A lower bound on the ¹P° energy of Ca¹⁸⁺, starting from three moments of the distance between electrons

In Ca¹⁸⁺, N = 2 electrons move around a fixed nucleus of charge Z = 20. In atomic units their nonrelativistic Hamiltonian is H = h₁ + h₂ + 1/r₁₂, with h = −½∇² − Z/r. We bound E, the lowest energy with total spin S = 0, orbital angular momentum L = 1 and odd parity, in the continuum and not just in a basis set. H conserves those and the z components of S and L, so we fix them all. States and levels of H always mean those of this sector. Working is shown rounded, but the final bounds have been verified in interval arithmetic from the exact integrals. Bounds on E are rounded outwards, and the windows between them come from the printed numbers. Some other working uses unrounded values, so its last digits may not match, and a number printed as zero may only be small.

Shells and pairs
The levels of h are −Z²/2n², which is −200 for the K shell (1s) and −50 for the L shell (2s and 2p). Call everything orthogonal to them external, or X. There h ≥ −Z²/18 = −22.22. Two K electrons can only make ¹S. The lowest occupation of the shells is KL, with a one-electron energy of −(5/8)Z² = −250. Its only ¹P° term comes from the configuration 1s 2p.

The mean of any function of r₁₂ in a pair state is a combination of the direct and exchange radial integrals F^k and G^k of its k-th Legendre component. For Z = 1 these are:
integral | r₁₂ | 1/r₁₂ | 1/r₁₂²
F⁰(1s,2p) | 2549/486 | 59/243 | 0.08833
G¹(1s,2p) | −896/2187 | 112/2187 | 256/3645

They scale as 1/Z, Z and Z². Here are the pair states at Z = 20, with the mean number of pairs that the ¹P° term has in each.
pair | number | integrals | ⟨r₁₂⟩ | ⟨1/r₁₂⟩ | ⟨1/r₁₂²⟩
1s2p ¹P° | 1 | F⁰ + (1/3)G¹ | 0.2554 | 5.197 | 44.70

The upper bound
Summed over the pairs, the repulsion is 5.20, so the hydrogenic state has the energy −244.80. With Z − q in place of Z in its orbitals, it has −(5/8)(Z² − q²) + 0.2599(Z − q). That is least at q = 0.208, and gives E ≤ −244.82. Hydrogenic orbitals with the separate charges 20 for 1s and 18.9 for 2p give E ≤ −244.94.

A first lower bound
Bazley's inequality says that 1/r₁₂ ≥ Π(Π r₁₂ Π)⁻¹Π for any projector Π on pair states. Take Π to project on the KL pair states. The resulting Hamiltonian conserves the occupation of the shells. A pair within Π keeps a repulsion of 1/⟨r₁₂⟩. All other pairs keep nothing.

In KL the repulsion kept is 3.92, which gives an energy of −246.08. Each other occupation that occurs in the sector has a floor under its energy.
occupation | floor
KX | −222.22
L² | −100.00
LX | −72.22
X² | −44.44
Every floor is higher, so E ≥ −246.09.

Spending the spare energy
The other occupations have energy to spare, and we can trade it for more repulsion in the lowest one. Write V = 1/r₁₂, W = Π(Π r₁₂ Π)⁻¹Π and Q = 1 − Π. Bazley's inequality loses Δ = ΠVΠ − W. For any operator Y, expanding (1 − r₁₂Y)†V(1 − r₁₂Y) ≥ 0 gives V ≥ Y + Y† − Y†r₁₂Y. With Y = (1 − τ)W + τVΠ, that is V ≥ ΠVΠ − (1 − τ)²Δ + τ(QVΠ + ΠVQ). The last term takes the pair out of Π, and we remove it by completing a square with any κ > 0:
V ≥ ΠVΠ − (1 − τ)²Δ − τ²σ²/κ − κQ, where σ² = ΠV²Π − (ΠVΠ)².
The best τ is Δκ/(Δκ + σ²), which recovers τΔ. In return, a pair that is outside Π now attracts with strength κ.

For example, 1s2p ¹P° has Δ = 5.197 − 1/0.2554 = 1.28 and σ² = 44.70 − 5.197² = 17.7. For small κ a class of pairs recovers about κΔ²/σ². Q can be divided as well. Let a pair with both electrons external pay κ′ in place of κ. If σ′² is the share of σ² that comes from such states, then σ²/κ becomes (σ² − σ′²)/κ + σ′²/κ′. Finding σ′² takes further exact integrals, beyond the three moments. Summed over the pairs:
pairs | Δ | σ² | σ′² | Δ²/σ²
KL | 1.28 | 17.7 | 7.55 | 0.093

Each other occupation pays for every pair whose removal leaves the same shells as removing a pair from KL. Its spare energy, the height of its floor above −246.08, has to cover both that payment and the gain in the bound.
occupation | spare energy | payment
KX | 23.86 | κ
L² | 146.1 | κ
LX | 173.9 | κ
X² | 201.6 | κ′

We optimize the prices in several forms, to two digits, and note which occupation has the least left over.
form | κ | κ′ | least left over | gain
all equal | 23 | 23 | KX | 0.80
all free | 22 | 200 | X² | 0.92

The proof
KL pairs: σ²/κ is 10.1/22 + 7.55/200 = 0.498, so take τ = 0.72 ≈ 1.28/(1.28 + 0.498). The loss is 0.28²·1.28 + 0.72²·0.498 = 0.359.
So KL keeps a repulsion of 5.20 − 0.36 = 4.84, for an energy of −245.16. After paying, the lowest other floors are −44.44 − 200 = −244.44 for X², −222.22 − 22 = −244.22 for KX and −100.00 − 22 = −122.00 for L².

Result
−245.17 ≤ E ≤ −244.94. The window of 0.23 is 4.4% of the hydrogenic state's repulsion, where Bazley's inequality alone left 1.15. For comparison, we try the hydrogenic states of two other terms, each at its best q. Both come out below our window, and the higher is 1s 2p ³P°. It has a repulsion of 0.2257Z, so with q = 0.181 its energy is at most −245.50. That proves that the lowest ¹P° state lies at least 0.33 above the lowest ³P° state.